Six quantum particles joined as a network of 13 bonds: bounds from springs

Six distinguishable particles of mass 1, except that numbers 1, 2 and 5 have mass 4, move in the two-dimensional continuum at zero total momentum. They are bonded along 12, 13, 14, 15, 16, 23, 24, 25, 26, 34, 35, 45, 56, and H = Σpᵢ²/2mᵢ + Σ_bonds v(r), with ħ = 1. Bound the ground-state energy E for v = ln r and v = r⁴.

Bounds are rounded outwards (lower ones down, upper ones up), and the constants in their formulas in the safe direction; error margins can move even an exact value by one in its last digit. Percentages come from the printed numbers.

If the kinetic energy is at least Σap², with each p conjugate to its bond, then E is at least the sum of the lowest levels e(a) of ap² + v. The naive split divides each particle's 1/2m equally among its bonds. Any springs kr²/2 on the bonds give a split that wastes nothing: if their ground state has ⟨r²⟩ = D on a bond, then a = kD²/2 and p = Σₗ⟨rₗ·r⟩pₗ/⟨r²⟩ (optimized Hall–Post). In the tables D, a and e are rounded down in turn, and sums count each bond of a row. For k = 1 the normal modes' z = ω² solve (2z − 3)²(z − 3)(4z − 15)(z − 5) = 0, and are 1.50, 1.50, 3, 3.75, 5, so Σω = ΣD ≈ 8.354.
bonds | naive a | D | a
12, 15, 25 | 1/40 + 1/40 = 1/20 | 0.40824 | 0.08332
13, 14, 23, 24, 35, 45 | 1/40 + 1/8 = 3/20 | 0.67108 | 0.22517
16, 26, 56 | 1/40 + 1/6 = 23/120 | 0.73614 | 0.27095
34 | 1/8 + 1/8 = 1/4 | 0.89442 | 0.39999

For v = ln r, scaling gives e(a) ≥ 0.526508 + (ln a)/2. The best springs obey k ∝ 1/D, solved by iteration (0.05 s) and rounded.
bond | naive e | e at k = 1 | tuned k | D | a | e
12 (×3) | −0.9714 | −0.7161 | 1 | 0.47298 | 0.11185 | −0.5688
13 (×6) | −0.4221 | −0.2190 | 0.51 | 0.92855 | 0.21986 | −0.2309
16 (×3) | −0.2995 | −0.1265 | 0.45 | 1.05210 | 0.24905 | −0.1686
34 | −0.1667 | 0.0683 | 0.35 | 1.33929 | 0.31389 | −0.0529
Summing over bonds gives E ≥ −6.5120 (naive), −3.7735 (k = 1) and −3.6505 (tuned k). Parabolas α + 4.47 kr²/2 that touch v lie above it, so envelope theory gives Σα + Σω ≤ −12.4903 + 6.1495 × √4.47, and E ≤ 0.5113. A Gaussian with variances sD has ⟨H⟩ ≤ 1.5374/s + 6.5 ln s − 0.36959, so E ≤ −3.2406 at s = 0.237. Write it as exp(−ρ²/4s). Any function of this hyperradius ρ sees at most −0.61496∇² + 13 ln ρ − 14.664 in 10 dimensions, the operator that reproduces those terms, so E ≤ −3.3448. A sum of 50 Gaussians reaches −3.4642 (13 s).
Thus −3.6505 ≤ E ≤ −3.4642. Relative to ⟨T⟩ = 6.5, the three splits fall short by 47%, 4.8% and 2.9%, and the envelope misses by 61%. Tuning the springs closes 40% of the gap left at k = 1.

For v = r⁴, scaling gives e(a) ≥ 2.34482 a^(2/3). The best springs obey k ∝ D, solved by iteration (0.04 s) and rounded.
bond | naive e | e at k = 1 | tuned k | D | a | e
12 (×3) | 0.318 | 0.4473 | 0.52 | 0.50062 | 0.06516 | 0.3796
13 (×6) | 0.661 | 0.8678 | 0.79 | 0.75638 | 0.22598 | 0.8699
16 (×3) | 0.779 | 0.9818 | 0.85 | 0.81777 | 0.28421 | 1.0136
34 | 0.930 | 1.2729 | 1 | 0.95672 | 0.45765 | 1.3925
Summing over bonds gives E ≥ 8.187 (naive), 10.7670 (k = 1) and 10.7915 (tuned k). Parabolas α + 2.45 kr²/2 that touch v lie below it, so envelope theory gives Σα + Σω ≥ −2.898 + 7.408 × √2.45, and E ≥ 8.697. A Gaussian with variances sD has ⟨H⟩ ≤ 1.8521/s + 56.850 s², so E ≤ 10.960 at s = 0.253. Functions of its hyperradius see at most −0.74084∇² + 0.47376 ρ⁴ in 10 dimensions, so E ≤ 10.901. A sum of 50 Gaussians reaches 10.861 (2.2 s).
Thus 10.7915 ≤ E ≤ 10.861. Relative to the best upper bound, the three splits fall short by 25%, 0.87% and 0.64%, and the envelope misses by 20%. Tuning the springs closes 26% of the gap left at k = 1.